Spin conditions in density-matrix bounds: borylketene (H₂BCHCO) with its C1–C2–B–H2 dihedral at 90°, (4e, 4o)

The model geometry is planar Cs, with these bond lengths in Å: C1–O 1.15; C1–C2 1.33; B–C2 1.53; C2–H1 1.08; B–H2 1.20; B–H3 1.20. Angles: O–C1–C2 180°, C1–C2–B 114°, H1–C2–B 126°, H2–B–C2 120°, H3–B–C2 119°. Dihedral: C1–C2–B–H2 0°. From there the two halves turn rigidly about B–C2, until the dihedral C1–C2–B–H2 is 90°. H is the Coulomb Hamiltonian of 4 electrons in the 4 natural orbitals of a CASSCF/cc-pVDZ solution, averaged equally over triplet and singlet, with 12 inner orbitals kept full. This finite model is defined by its integrals in double precision, and its lower bounds say nothing about the continuum.

Orbitals (main atomic weights):
1: π(C1–O); O 2p 61%, C1 2p 34%
2: mixed; C2 2p 62%, O 2p 21%
3: π*(C1–O); C1 2p 48%, O 2p 19%
4: π*(C1–O, C1–C2); C1 2p 52%, C2 2p 26%

The determinant Φ with occupations |2110⟩ and unpaired spins up lies at −176.8699 hartree. E is H's lowest triplet eigenvalue, in millihartree (mEh) from there, and −E will be called the correlation energy. How much does each way of imposing the spin tighten the lower bound, and can the bounds order the triplet and the singlet of this H?

Energy bounds are rounded outwards (lower ones down, upper ones up). The gaps and percentages that follow come from the printed numbers, and are rounded up where marked ≤.

⟨H⟩ is linear in the one- and two-electron density matrices (the moments), so its minimum under conditions that every state obeys is a lower bound, here certified in interval arithmetic. The minimizing moments are called the optimum. With annihilators a, occupations n = a†a and their total N, ⟨B†B⟩ ≥ 0 for any linear combination B of monomials aa (D), a†a† (Q) or a†a (G). For aaa (T1) or a†aa (T2), the three-electron terms cancel in ⟨B†B + BB†⟩ ≥ 0. T2′ is ⟨B†B + CC†⟩ ≥ 0, where C is of type a†aa and B adds single annihilators to it.

Full CI (15 triplet functions) gives a state Ψ with the leading weights |2110⟩ 0.959, |2011⟩ 0.013, |0112⟩ 0.011, |1111⟩ 0.010, |0211⟩ 0.0055, |0121⟩ 0.00072 and occupations 1.955, 0.993, 1.001, 0.052. Ψ proves E ≤ −30.690 and is numerically exact, so a lower bound's gap to that is its own slack. The lowest singlet (led by |2200⟩ 0.968, |2002⟩ 0.017) is at most −133.397 and the lowest quintet (led by |1111⟩ 1.00) is at most 346.0.

With only ⟨X(N − 4)⟩ = 0, for X = 1 or a†a, every spin is admitted, so the singlet caps the bound at −133.397. ⟨X(S_z − 1)⟩ = 0 admits every S ≥ 1. ⟨S²⟩ = 2 on spin-averaged moments admits mixtures, such as 2/3 singlet and 1/3 quintet (2/3×0 + 1/3×6 = 2). Those trial states give 2/3×(−133.397) + 1/3×346.0 ≈ 26.4, which is above E, so this mixture does no harm. One can also fix ⟨S²⟩ together with any S_z of the triplet. In the top component, S_z = 1, which is Ψ's and has 3 ↑ and 1 ↓ electrons, ⟨S₋S₊⟩ = 2 − 1×2 = 0, so ⟨XS₊⟩ = 0 as well.

Lower bounds on E, with gaps over the correlation energy:
imposed | moments | DQG | DQG+T1 | DQG+T1+T2′ | seconds | ⟨S²⟩ at DQG
no spin | 86 | −136.0 (343%) | −133.6 (335%) | −133.4 (335%) | 0.02/0.03/0.08 | 0.01
S², averaged | 86 | −36.74 (20%) | −31.030 (1.1%) | −30.694 (0.013%) | 0.02/0.03/0.09 | 2.00
S_z = 1 alone | 198 | −30.691 (≤ 0.0033%) | −30.691 (≤ 0.0033%) | −30.691 (≤ 0.0033%) | 0.04/0.06/0.2 | 2.00
S², S_z = 0 | 198 | −35.17 (15%) | −30.723 (0.11%) | −30.691 (≤ 0.0033%) | 0.06/0.08/0.3 | 2.00
S², S_z = 1, S₊ | 198 | −30.691 (≤ 0.0033%) | −30.691 (≤ 0.0033%) | −30.691 (≤ 0.0033%) | 0.05/0.07/0.2 | 2.00

The top component closes 99.98% of the averaged DQG gap. In a true triplet, the projection theorem gives that component's n↑, n↓ = n/2 ± 1/2 ⟨s·S⟩ for an orbital with occupation n and spin s. At the DQG optima (uncertified):
orbital | n↑, n↓ in Ψ | top component | averaged n | averaged ⟨s·S⟩ | implied n↑, n↓
1 | 0.981, 0.974 | 0.981, 0.974 | 1.935 | 0.030 | 0.983, 0.953
2 | 0.980, 0.013 | 0.980, 0.013 | 1.033 | 0.947 | 0.990, 0.043
3 | 1.000, 0.001 | 1.000, 0.001 | 0.959 | 0.987 | 0.973, −0.014
4 | 0.039, 0.012 | 0.039, 0.012 | 0.072 | 0.036 | 0.054, 0.018
No triplet has n₃↓ = −0.014.

With averaged moments, the DQG optimum violates T1, for example on orbitals 1 [π(C1–O)], 3 [π*(C1–O)] and 4 [π*(C1–O, C1–C2)]. Take B₁ = a₄↓a₃↑a₁↑ and B₂ = a₄↑a₃↓a₁↑ (braces are anticommutators).
rounded mean of | averaged Ψ | DQG
{B₁†, B₁} = n₁↑n₃↑n₄↓ + (1−n₁↑)(1−n₃↑)(1−n₄↓) = 1 − n₁↑ − n₃↑ − n₄↓ + n₁↑n₃↑ + n₁↑n₄↓ + n₃↑n₄↓ | 0.005 | 0.004
{B₂†, B₂} = n₁↑n₃↓n₄↑ + (1−n₁↑)(1−n₃↓)(1−n₄↑) | 0.006 | −0.003
{B₁†, B₂} = [n₁↑ + (1−n₁↑)]a†₃↑a†₄↓a₄↑a₃↓ = a†₃↑a†₄↓a₄↑a₃↓ | 0.004 | 0.011
The last column's −0.003 for B₂ is already impossible, and the cross term makes it worse. For B = B₁ − B₂, ⟨B†B + BB†⟩ = 0.004 − 0.003 − 2×0.011 = −0.021, against 0.003 in the averaged Ψ.

With averaged moments, the DQG optimum violates T2, for example on orbitals 1 [π(C1–O)], 3 [π*(C1–O)] and 4 [π*(C1–O, C1–C2)]. Take B₁ = a†₃↓a₄↓a₁↑ and B₂ = a†₃↑a₄↑a₁↑.
rounded mean of | averaged Ψ | DQG
{B₁†, B₁} = n₁↑(1−n₃↓)n₄↓ + (1−n₁↑)n₃↓(1−n₄↓) = n₃↓ − n₁↑n₃↓ + n₁↑n₄↓ − n₃↓n₄↓ | 0.005 | 0.005
{B₂†, B₂} = n₁↑(1−n₃↑)n₄↑ + (1−n₁↑)n₃↑(1−n₄↑) | 0.006 | −0.002
{B₁†, B₂} = −[n₁↑ + (1−n₁↑)]a†₃↑a†₄↓a₄↑a₃↓ = −a†₃↑a†₄↓a₄↑a₃↓ | −0.004 | −0.011
The last column's −0.002 for B₂ is already impossible, and the cross term makes it worse. For B = B₁ + B₂, ⟨B†B + BB†⟩ = 0.005 − 0.002 − 2×0.011 = −0.019, against 0.003 in the averaged Ψ.

The singlet is bounded with averaged moments and ⟨S²⟩ = 0. With the top component's bounds and the two trial energies, that encloses its height above the triplet.
conditions | singlet ≥ | at least | at most
DQG | −135.62 | −135.62 − (−30.690) = −104.930 | −133.397 − (−30.691) = −102.706
DQG+T1 | −133.512 | −133.512 − (−30.690) = −102.822 | −133.397 − (−30.691) = −102.706
DQG+T1+T2′ | −133.398 | −133.398 − (−30.690) = −102.708 | −133.397 − (−30.691) = −102.706
DQG proves that the singlet is the lower of the two in these orbitals, and the last rung pins the splitting to a width of 0.002, or 0.0019% of the trial energies' difference.